A lower bound worked in full for HCAsH, (3e, 3o)

The model geometry is planar Cs, with these bond lengths in Å: C–As 1.75; C–H1 1.09; As–H2 1.54. Angles: H1–C–As 139°, H2–As–C 96°. Dihedral: H1–C–As–H2 180°. H is the Coulomb Hamiltonian of 3 electrons in the 3 natural orbitals of a ²A′ CASSCF/cc-pVDZ solution, with 19 inner orbitals (15 a′, 4 a″) kept full.

Orbitals (Cs labels; main atomic weights):
1 (a″): π(C–As); As 4p 52%, C 2p 47%
2 (a′): on C; C 2p 83%, C 2s 10%
3 (a″): π*(C–As); C 2p 52%, As 4p 48%

With E_pq = Σ_σ a†_pσ a_qσ, and leaving out the constant energy of the nuclei and inner orbitals, H = Σ h_pq E_pq + ½ Σ (pq|rs)(E_pq E_rs − δ_qr E_ps). The integrals below, rounded to whole millihartrees (mEh), define this finite model, whose lower bounds say nothing about the continuum. Those not related to them by permutation symmetry are zero.
h₁₁ = −1075, h₂₂ = −1129, h₃₃ = −899, h₁₃ = −150
(11|11) = 374, (22|22) = 546, (33|33) = 386, (11|22) = 363, (11|33) = 370, (22|33) = 382
(12|12) = 15, (13|13) = 116, (23|23) = 21
(11|13) = 39, (12|23) = 16, (13|22) = 124, (13|33) = 51

Enclose its lowest doublet energy E by a trial state and a certificate short enough to check.

Energy bounds are rounded outwards (lower ones down, upper ones up), and floors on eigenvalues and the certificate's constant are rounded down. Gaps come from the printed energies.

The determinant Φ with occupations |210⟩ has E₀ = 2h₁₁ + h₂₂ + (11|11) + 2(11|22) − (12|12) = −2194. These orthogonal functions have its spin:
E₃₁²Φ/2, with coupling to Φ (13|13) = 116, lies −2h₁₁ + 2h₃₃ − (11|11) + (33|33) − 2(11|22) + 2(22|33) + (12|12) − (23|23) = 396 above it
E₂₁E₃₂Φ, with squared norm 2 and coupling to Φ −h₁₃ − (11|13) + 2(12|23) − (13|22) = 19
On Φ and these, H − E₀ has the lower triangle [0; 116, 396; 19, −41, 305]. The coefficients 1, −0.28, −0.08 give E ≤ −2194 − 36.8384/1.0912 ≤ −2227.75. Full CI, which is numerically exact, gives E ≤ −2229.518, so the correlation energy E₀ − E is 35.518 mEh.

On 3 electrons, H is a sum over pairs of K = (h + h′)/2 + v, where h and h′ act on the pair's two electrons and v is their repulsion. A doublet has on average 1.5 singlet and 1.5 triplet pairs. Each costs at least K's lowest eigenvalue for its spin (the D condition). The normalized pair 11 has 2×(−1075)/2 + 374 = −701.0, and 12 has (−1075 − 1129)/2 + 363 ± 15. Here are K's blocks, as rounded lower triangles, each with a floor on its eigenvalues that was proved by exact elimination.
Singlet 11, 13, 22, 33: [−701.0; −50.9, −501.0; 15.0, 22.6, −583.0; 116.0, −33.9, 21.0, −513.0] ≥ −760.6
Singlet 12, 23: [−724.0; 65.0, −611.0] ≥ −753.7
Triplet 12, 23: [−754.0; −33.0, −653.0] ≥ −763.9
Triplet 13: −733.0
So E ≥ −1.5×760.6 − 1.5×763.9 ≥ −2286.8, a gap of 161% of the correlation energy.

Holes give the Q condition. The full shell has the Fock elements F₁₁ = −1075 + 374 + 2×363 − 15 + 2×370 − 116 = 634, F₂₂ = −1129 + 546 + 2×363 − 15 + 2×382 − 21 = 871, F₃₃ = −899 + 386 + 2×370 − 116 + 2×382 − 21 = 854 and F₁₃ = 172, and the energy tr(h + F) = −744. Its 3 holes have −F for h and the same repulsion, and form 1.5 singlet and 1.5 triplet pairs.
Singlet 11, 13, 22, 33: [−260.0; −66.5, −258.0; 15.0, 22.6, −325.0; 116.0, −49.5, 21.0, −468.0] ≥ −522.4
Singlet 12, 23: [−374.5; 54.0, −459.5] ≥ −485.8
Triplet 12, 23: [−404.5; −22.0, −501.5] ≥ −506.3
Triplet 13: −490.0
So E ≥ −744 − 1.5×522.4 − 1.5×506.3 ≥ −2287.1, a gap of 162%.

Subtracting squares first does better. Let γ_pq = ⟨E_pq⟩ and Γ_pq,rs = Σ_στ ⟨a†_pσ a†_qτ a_sτ a_rσ⟩ = Γ_qp,sr = Γ_rs,pq in a real state, so that ⟨H⟩ = Σ h_pq γ_pq + ½ Σ (pr|qs) Γ_pq,rs. ‖B‖² is ⟨B†B⟩ summed over any spin components, P†_pq = a†_p↑a†_q↓ + a†_q↑a†_p↓ (one term if p = q), and σ_pq = a†_p σ a_q with Pauli's matrices.
s₁ = ‖P†₁₃ − 0.82P†₁₁ − 0.24P†₃₃‖² = 2.73 − 1.6724γ₁₁ − 1.0576γ₃₃ + 2.12γ₁₃ + 0.3362Γ₁₁,₁₁ + Γ₁₃,₁₃ + Γ₁₃,₃₁ + 0.0288Γ₃₃,₃₃ − 1.64Γ₁₁,₁₃ + 0.1968Γ₁₁,₃₃ − 0.48Γ₁₃,₃₃
s₂ = ‖σ₁₃ − 0.27σ₃₁ − 0.16σ₂₂‖² = 0.2187γ₁₁ + 0.0768γ₂₂ + 3γ₃₃ − 2.1458Γ₁₃,₁₃ − 1.0729Γ₁₃,₃₁ − 0.0768Γ₂₂,₂₂ + 1.62Γ₁₁,₃₃ + 0.4672Γ₁₂,₂₃ + 0.2336Γ₁₂,₃₂
s₃ = ‖P†₂₂ + 0.14P†₁₁‖² = 1.0196 − 0.0196γ₁₁ − γ₂₂ + 0.0098Γ₁₁,₁₁ + 0.5Γ₂₂,₂₂ + 0.14Γ₁₁,₂₂

In ⟨H⟩ − 74.6s₁ − 55.2s₂ − 58.9s₃, these coefficients change:
constant: −2.73×74.6 − 1.0196×58.9 ≥ −263.72
γ₁₁: −1075 + 1.6724×74.6 − 0.2187×55.2 + 0.0196×58.9 ≈ −961.16
γ₂₂: −1129 − 0.0768×55.2 + 58.9 ≈ −1074.34
γ₃₃: −899 + 1.0576×74.6 − 3×55.2 ≈ −985.7
γ₁₃: −300 − 2.12×74.6 ≈ −458.15
Γ₁₁,₁₁: 187 − 0.3362×74.6 − 0.0098×58.9 ≈ 161.34
Γ₁₃,₁₃: 370 − 74.6 + 2.1458×55.2 ≈ 413.85
Γ₁₃,₃₁: 116 − 74.6 + 1.0729×55.2 ≈ 100.62
Γ₂₂,₂₂: 273 + 0.0768×55.2 − 0.5×58.9 ≈ 247.79
Γ₃₃,₃₃: 193 − 0.0288×74.6 ≈ 190.85
Γ₁₁,₁₃: 78 + 1.64×74.6 ≈ 200.34
Γ₁₁,₂₂: 15 − 0.14×58.9 ≈ 6.75
Γ₁₁,₃₃: 116 − 0.1968×74.6 − 1.62×55.2 ≈ 11.89
Γ₁₂,₂₃: 32 − 0.4672×55.2 ≈ 6.21
Γ₁₂,₃₂: 248 − 0.2336×55.2 ≈ 235.11
Γ₁₃,₃₃: 102 + 0.48×74.6 ≈ 137.81
Sharing each, unrounded, among its equal moments gives new integrals, and a new K.
Singlet 11, 13, 22, 33: [−638.47; −20.32, −458.96; 6.75, 22.63, −578.76; 11.89, −64.54, 21.00, −604.00] ≥ −642.21
Singlet 12, 23: [−639.75; 6.12, −627.02] ≥ −642.22
Triplet 12, 23: [−669.75; 0.09, −669.02] ≥ −669.77
Triplet 13: at least −660.21
So E ≥ −263.72 − 1.5×642.22 − 1.5×669.77 ≥ −2231.71, a gap of 6.2%, and with the short trial state −2231.71 ≤ E ≤ −2227.75.

What each square buys, with the weights optimized afresh each time:
square | E ≥ with those up to it | E ≥ with all but it
s₁ | −2248.8 | −2283.6
s₂ | −2245.9 | −2248.8
s₃ | −2231.7 | −2245.9

A semidefinite program over all squares of aa, a†a† and a†a (DQG) certifies −2231.168 (a gap of 4.6%, in 0.02 s). Adding T1 and T2′, the sums of two squares of cubic operators whose three-electron terms cancel, gives −2229.519 (exact but for rounding).